Ground-state phase diagram of the Blume–Capel model on the pyrochlore lattice

The infinite pyrochlore lattice has sites (0,0,0), (1,1,0), (1,0,1), (0,1,1), repeated with periods (2,2,0), (2,0,2) and (0,2,2), with metric R² = x² + y² + z². Each site has a spin S = 0 or ±1, and H = Σ J SᵢSⱼ + Σ D Sᵢ², counting each pair once, with couplings labelled by symmetry class.

class | R² | example | pairs per site
1 | 2 | (0,0,0) to (1,1,0) | 3
3 | 8 | (0,0,0) to (−2,2,0), no site at its midpoint | 3

Bound the ground-state energy per site, E₀, for all real J₁, J₃ and D.

With spatial averages Q = ⟨S²⟩ and C = ⟨SᵢSⱼ⟩, the energy per site is E = DQ + 3J₁C₁ + 3J₃C₃. An inequality that holds in every state of a small cluster can be averaged over all the cluster's symmetry images. That makes it a linear constraint on these moments in any configuration, periodic or not. Below, a, b, c, … are the values on a cluster's sites, in order, and brackets give the classes of their pairs.

On the pair a (0,0,0), b (−2,2,0) [in class 3], the integer N = a−b has ⟨N⟩ = 0 and ⟨N²⟩ = 2Q − 2C₃, so N(N−1) ≥ 0 gives L₁ = Q − C₃ ≥ 0.
On the equilateral triangle a (0,0,0), b (−2,2,0), c (−2,0,2) [all pairs in class 3], a² + b² + c² + 2ab + 2ac + 2bc ≥ 0 in all 3³ states, so L₂ = Q + 2C₃ ≥ 0.
On the sites of L₂, ab + ac + bc ≥ −1 in all 3³ states, so L₃ = 1 + 3C₃ ≥ 0.
On the regular tetrahedron a (0,0,0), b (1,1,0), c (1,0,1), d (0,1,1), add these lines, whose means follow the arrows:
  a² + b² + c² + d² → 4Q
  2(ab + ac + ad + bc + bd + cd) → 12C₁
Over 3⁴ states the least sum is 0, so L₄ = Q + 3C₁ ≥ 0.
On a (−1,0,−1), b (0,0,0), c (−2,2,0), d (0,1,1) [ab, bd in class 1; ac, ad, cd in a further class 2, with R² = 6; bc in 3], N = 3b+c−2a−2d has ⟨N⟩ = 0 and ⟨N²⟩ = 18Q − 24C₁ + 6C₃, so N(N−1) ≥ 0 gives L₅ = 3Q − 4C₁ + C₃ ≥ 0.
On a (1,1,0), b (2,2,0), c (1,0,1), d (0,1,1), e (2,0,2), f (0,2,2), add:
  a² + b² + c² + d² + e² + f² → 6Q
  −(ab + ac + ad + cd + ce + df) → −6C₁
  2(be + bf + ef) → 6C₃
Over 3⁶ states the least sum is 0, so L₆ = Q − C₁ + C₃ ≥ 0.
On the sites of L₆, add:
  2(b² + e² + f²) → 6Q
  −(ac + ad + cd) − 2(ab + ce + df) → −9C₁
  4(be + bf + ef) → 12C₃
Over 3⁶ states the least sum is −3, so L₇ = 1 + 2Q − 3C₁ + 4C₃ ≥ 0.
On a (2,1,−1), b (4,0,0), c (1,1,0), d (2,2,0), e (2,−1,1), f (1,0,1), g (4,1,1), k (2,0,2), add:
  −2(ac + bg + cd + ef + fk) − 6cf → −16C₁
  ae + ag + bd + bk + dk + eg → 6C₃
  af + ce + ck + df − (ab + be + dg + gk) → 0, in class 2
Over 3⁸ states the least sum is −10, so L₈ = 5 − 8C₁ + 3C₃ ≥ 0.
On a (3,0,−1), b (3,−1,0), c (4,0,0), d (1,1,0), e (2,2,0), f (1,0,1), g (3,2,1), k (2,0,2), l (3,1,2), add:
  2(d² + e² + f² + g² + k² + l²) → 12Q
  −2(ab + ac + bc) − 9(de + fk + gl) − 11(df + eg + kl) → −66C₁
  4(dl + ek + fg) + 2(af + ag + bd + bl + ce + ck) → 24C₃
  2(dg + dk + ef + el + fl + gk) − 2(ad + ae + bf + bk + cg + cl) → 0, in class 2
Over 3⁹ states the least sum is −30, so L₉ = 5 + 2Q − 11C₁ + 4C₃ ≥ 0.

These, with the obvious 1 − Q ≥ 0, enclose a polytope with 9 vertices. As E is linear, its least value at a vertex bounds E₀ from below.

vertex | k with Lₖ = 0 | Q | C₁ | C₃ | E
I | 1, 5, 8, 9 | 1 | 1 | 1 | 3J₁ + 3J₃ + D
II | 1, 4 | 1 | −1/3 | 1 | 3J₃ + D − J₁
III | 1, 2, 4, 5, 6 | 0 | 0 | 0 | 0
IV | 3, 4 | 1 | −1/3 | −1/3 | D − J₁ − J₃
V | 5, 6, 7, 9 | 3/4 | 1/2 | −1/4 | (6J₁ − 3J₃ + 3D)/4
VI | 3, 8 | 1 | 1/2 | −1/3 | (3J₁ − 2J₃ + 2D)/2
VII | 3, 7, 8, 9 | 11/12 | 1/2 | −1/3 | (18J₁ − 12J₃ + 11D)/12
VIII | 2, 3, 4 | 2/3 | −2/9 | −1/3 | (2D − 2J₁ − 3J₃)/3
IX | 2, 3, 6, 7 | 2/3 | 1/3 | −1/3 | (3J₁ − 3J₃ + 2D)/3

Periodic structures realize these:
I: S = +1 everywhere.
II: S = −1 where z ≡ 1 mod 2; otherwise S = +1 (4-site cell).
III: S = 0 everywhere.
IV: S = −1 where 2x + y ≡ 0, 1 mod 4; otherwise S = +1 (8-site cell).
V: S = 0 where x + y − z ≡ 2, 6 mod 8; S = −1 for 0; otherwise S = +1 (8-site cell).
VI: S = −1 at (0,0,0), (1,1,0), (2,2,0), (3,3,0), (1,0,1), (0,1,1), (3,2,1), (0,5,1); otherwise S = +1, with periods (2,0,2), (2,4,−2), (−2,4,2) (16-site cell).
VII: S = 0 where 9x + 7y + z ≡ 2, 6 mod 24; S = −1 for 0, 8, 14, 16, 18; otherwise S = +1 (24-site cell).
VIII: S = −1 at (1,2,−1), (0,0,0), (1,5,0), (1,0,1), (2,3,1), (0,2,2), (1,3,2), (1,−2,3), (0,−1,3), (1,1,4), (0,4,4), (0,1,5); S = +1 at (1,3,−2), (0,−1,−1), (1,1,0), (2,2,0), (0,1,1), (1,4,1), (0,−2,2), (1,−1,2), (1,2,3), (0,3,3), (0,0,4), (1,0,5); otherwise S = 0, with periods (4,0,0), (2,6,0), (2,0,6) (36-site cell).

No structure was found for IX, so the bounds do not meet everywhere. At D = 3, J₁ = −1, J₃ = 2, for example, IX and V give −1 ≤ E₀ ≤ −3/4, a gap of 2.3% of the range of the realized vertices' energies, −3/4 to 10. A realized vertex is a ground state wherever no adjacent vertex (in brackets) is lower, for example:
II: J₁ ≥ 0 (I), J₁ ≥ 3J₃ + D (III), J₃ ≤ 0 (IV).
III: 3J₁ + 3J₃ + D ≥ 0 (I), 3J₃ + D ≥ J₁ (II), 2J₁ + D ≥ J₃ (V), 2D ≥ 2J₁ + 3J₃ (VIII), 3J₁ + 2D ≥ 3J₃ (IX).
IV: J₃ ≥ 0 (II), J₁ ≥ 0 (VI), J₁ ≥ D (VIII).
V: 6J₁ + 15J₃ + D ≥ 0 (I), J₃ ≥ 2J₁ + D (III), 2D ≥ 3J₃ (VII), 6J₁ + 3J₃ + D ≤ 0 (IX).
VI: 3J₁ + 8J₃ ≥ 0 (I), J₁ ≤ 0 (IV), D ≤ 0 (VII).
VII: 18J₁ + 48J₃ + D ≥ 0 (I), 3J₃ ≥ 2D (V), D ≥ 0 (VI), 2J₁ + D ≤ 0 (IX).
VIII: 2J₁ + 3J₃ ≥ 2D (III), D ≥ J₁ (IV), J₁ ≥ 0 (IX).

The last table starts from the box in which each moment has its own range, and admits the Lₖ by cluster size. It counts the region's vertices and those that a structure realizes. The searches whose results were kept took 0.4 s.

inequalities | vertices | realized | relative volume
none | 8 | 1 | 7.43
up to 2 sites | 8 | 1 | 5.58
up to 3 sites | 8 | 1 | 2.68
up to 4 sites | 7 | 5 | 1.020
up to 6 sites | 9 | 6 | 1.015
up to 8 sites | 10 | 8 | 1.002
up to 9 sites | 9 | 8 | 1.000